Necessary and sufficient conditions for the finite-range well (1 − r⁴)² to bind

In the continuum in three dimensions, H = −∇² − g v(r) (ħ = 1, mass ½), with v(r) = (1 − r⁴)² for r < 1 and v = 0 beyond. For angular momenta ℓ = 0, 1, 2, 4, 5, 6 and 10, bound the coupling at which the first bound state appears.

Bounds and their coefficients are rounded outwards (lower bounds down, sufficient couplings up). The table of lower bounds and the errors come from the printed numbers.

With t = ln r and λ = ℓ + ½, a sector binds exactly when some w(t), which stands for √r times the radial function, has ∫(w′² + λ²w²) dt < g∫q w² dt, where q = r²v. Hölder's inequality and the sharp Sobolev inequality on the line then require g^p I(p) ≥ C(2λ)^(2p−1), with I(p) = ∫q^p dt and C = p^p Γ(p)²/((p − 1)^(p−1) Γ(2p)) (Glaser–Martin–Grosse–Thirring). p = 1 is Bargmann's condition.

I(1) = ∫₀¹ [r − 2r⁵ + r⁹] dr = 1/2 − 1/3 + 1/10 = 4/15 ≈ 0.266667, so g ≥ 15λ/2
I(5/4) ≈ 0.169406, so g ≥ 10.671λ^(6/5)
I(3/2) ≈ 0.110823, so g ≥ 11.068λ^(4/3)
I(2) = ∫₀¹ [r³ − 4r⁷ + 6r¹¹ − 4r¹⁵ + r¹⁹] dr = 1/4 − 1/2 + 1/2 − 1/4 + 1/20 = 1/20 = 0.05, so g ≥ 10.327λ^(3/2)
I(3) = ∫₀¹ [r⁵ − 6r⁹ + 15r¹³ − 20r¹⁷ + 15r²¹ − 6r²⁵ + r²⁹] dr = 1/6 − 3/5 + 15/14 − 10/9 + 15/22 − 3/13 + 1/30 = 512/45045 ≈ 0.0113664, so g ≥ 8.5882λ^(5/3)
I(4) = ∫₀¹ [r⁷ − 8r¹¹ + 28r¹⁵ − 56r¹⁹ + 70r²³ − 56r²⁷ + 28r³¹ − 8r³⁵ + r³⁹] dr = 1/8 − 2/3 + 7/4 − 14/5 + 35/12 − 2 + 7/8 − 2/9 + 1/40 = 1/360 ≈ 0.00277778, so g ≥ 7.4742λ^(7/4)
I(6) = ∫₀¹ [r¹¹ − 12r¹⁵ + 66r¹⁹ − 220r²³ + 495r²⁷ − 792r³¹ + 924r³⁵ − 792r³⁹ + 495r⁴³ − 220r⁴⁷ + 66r⁵¹ − 12r⁵⁵ + r⁵⁹] dr = 1/12 − 3/4 + 33/10 − 55/6 + 495/28 − 99/4 + 77/3 − 99/5 + 45/4 − 55/12 + 33/26 − 3/14 + 1/60 = 1/5460 ≈ 0.000183150, so g ≥ 6.2608λ^(11/6)
p → ∞ is Hardy's bound. q peaks at r ≈ 0.669, where dq/dr = 2r − 12r⁵ + 10r⁹ vanishes, and q ≤ 0.28622 gives g ≥ 3.4938λ².

The resulting lower bounds on g are:
ℓ | p = 1 | 5/4 | 3/2 | 2 | 3 | 4 | 6 | ∞
0 | 3.75 | 4.64 | 4.39 | 3.65 | 2.70 | 2.22 | 1.75 | 0.873
1 | 11.2 | 17.3 | 19.00 | 18.97 | 16.8 | 15.1 | 13.1 | 7.86
2 | 18.7 | 32.0 | 37.5 | 40.8 | 39.5 | 37.1 | 33.5 | 21.8
4 | 33.7 | 64.8 | 82.2 | 98.5 | 105.3 | 103.9 | 98.6 | 70.7
5 | 41.2 | 82.5 | 107 | 133 | 147.1 | 147.6 | 142.5 | 105
6 | 48.7 | 100 | 134 | 171 | 194.4 | 197.7 | 193.6 | 147
10 | 78.7 | 179 | 254 | 351 | 432 | 457 | 466.4 | 385

As v never rises, the s wave also needs √g ∫√v dr ≥ π/2 (Calogero–Cohn), and ∫√v dr ≈ 0.800000 gives g ≥ 3.85. Martin's s-wave condition is g² ∫v dr ∫r²v dr ≥ 1. Here ∫v dr = 1 − 2/5 + 1/9 = 32/45 ≈ 0.711111 and ∫r²v dr = 1/3 − 2/7 + 1/11 = 32/231 ≈ 0.138528, so g ≥ 3.18.

Any trial w gives a sufficient coupling, the left side's integral over the right's. Calogero's has a kink at r = R, and the Sobolev optimizers are smooth.
ℓ = 0: √min(r/R, R/r) with R = 0.56 gives 1/0.19262, or 5.20. √sech(ln(r/0.51)) gives (3π/8)/0.241733, or 4.88.
ℓ = 1: min(r/R, R/r)^(3/2) with R = 0.59 gives 3/0.12317, or 24.4. √sech(3 ln(r/0.57)) gives (9π/8)/0.176103, or 20.07.
ℓ = 2: min(r/R, R/r)^(5/2) with R = 0.62 gives 5/0.089760, or 55.8. sech(5 ln(r/0.58)/2) gives (20/3)/0.157727, or 42.27.
ℓ = 4: min(r/R, R/r)^(9/2) with R = 0.64 gives 9/0.057303, or 158. sech²(9 ln(r/0.6)/4) gives (72/5)/0.133684, or 107.72.
ℓ = 5: min(r/R, R/r)^(11/2) with R = 0.64 gives 11/0.048278, or 228. sech²(11 ln(r/0.62)/4) gives (88/5)/0.116427, or 151.2.
ℓ = 6: min(r/R, R/r)^(13/2) with R = 0.65 gives 13/0.041649, or 313. sech³(13 ln(r/0.61)/6) gives (832/35)/0.118237, or 201.05.
ℓ = 10: min(r/R, R/r)^(21/2) with R = 0.66 gives 21/0.026652, or 788. sech⁵(21 ln(r/0.63)/10) gives (512/11)/0.0988170, or 471.1.

A validated node count gives the true thresholds, and relative errors are measured from the middle of its interval. The table has them for the better upper bound and for the best finite p above. Its last columns share out the latter's loss, unless that is negligible, between the two inequalities, in the true state (uncertified).
ℓ | between | upper bound's error | p | its error | Hölder's share | Sobolev's
0 | 4.747 and 4.748 | 2.8% | 5/4 | 2.3% | 88% | 12%
1 | 19.818 and 19.819 | 1.3% | 3/2 | 4.1% | 77% | 23%
2 | 41.974 and 41.975 | 0.70% | 2 | 2.8% | 80% | 20%
4 | 107.146 and 107.147 | 0.54% | 3 | 1.7% | 77% | 23%
5 | 150.13 and 150.14 | 0.71% | 4 | 1.7% | 69% | 31%
6 | 200.063 and 200.064 | 0.49% | 4 | 1.2% | 73% | 27%
10 | 469.34 and 469.35 | 0.37% | 6 | 0.63% | 67% | 33%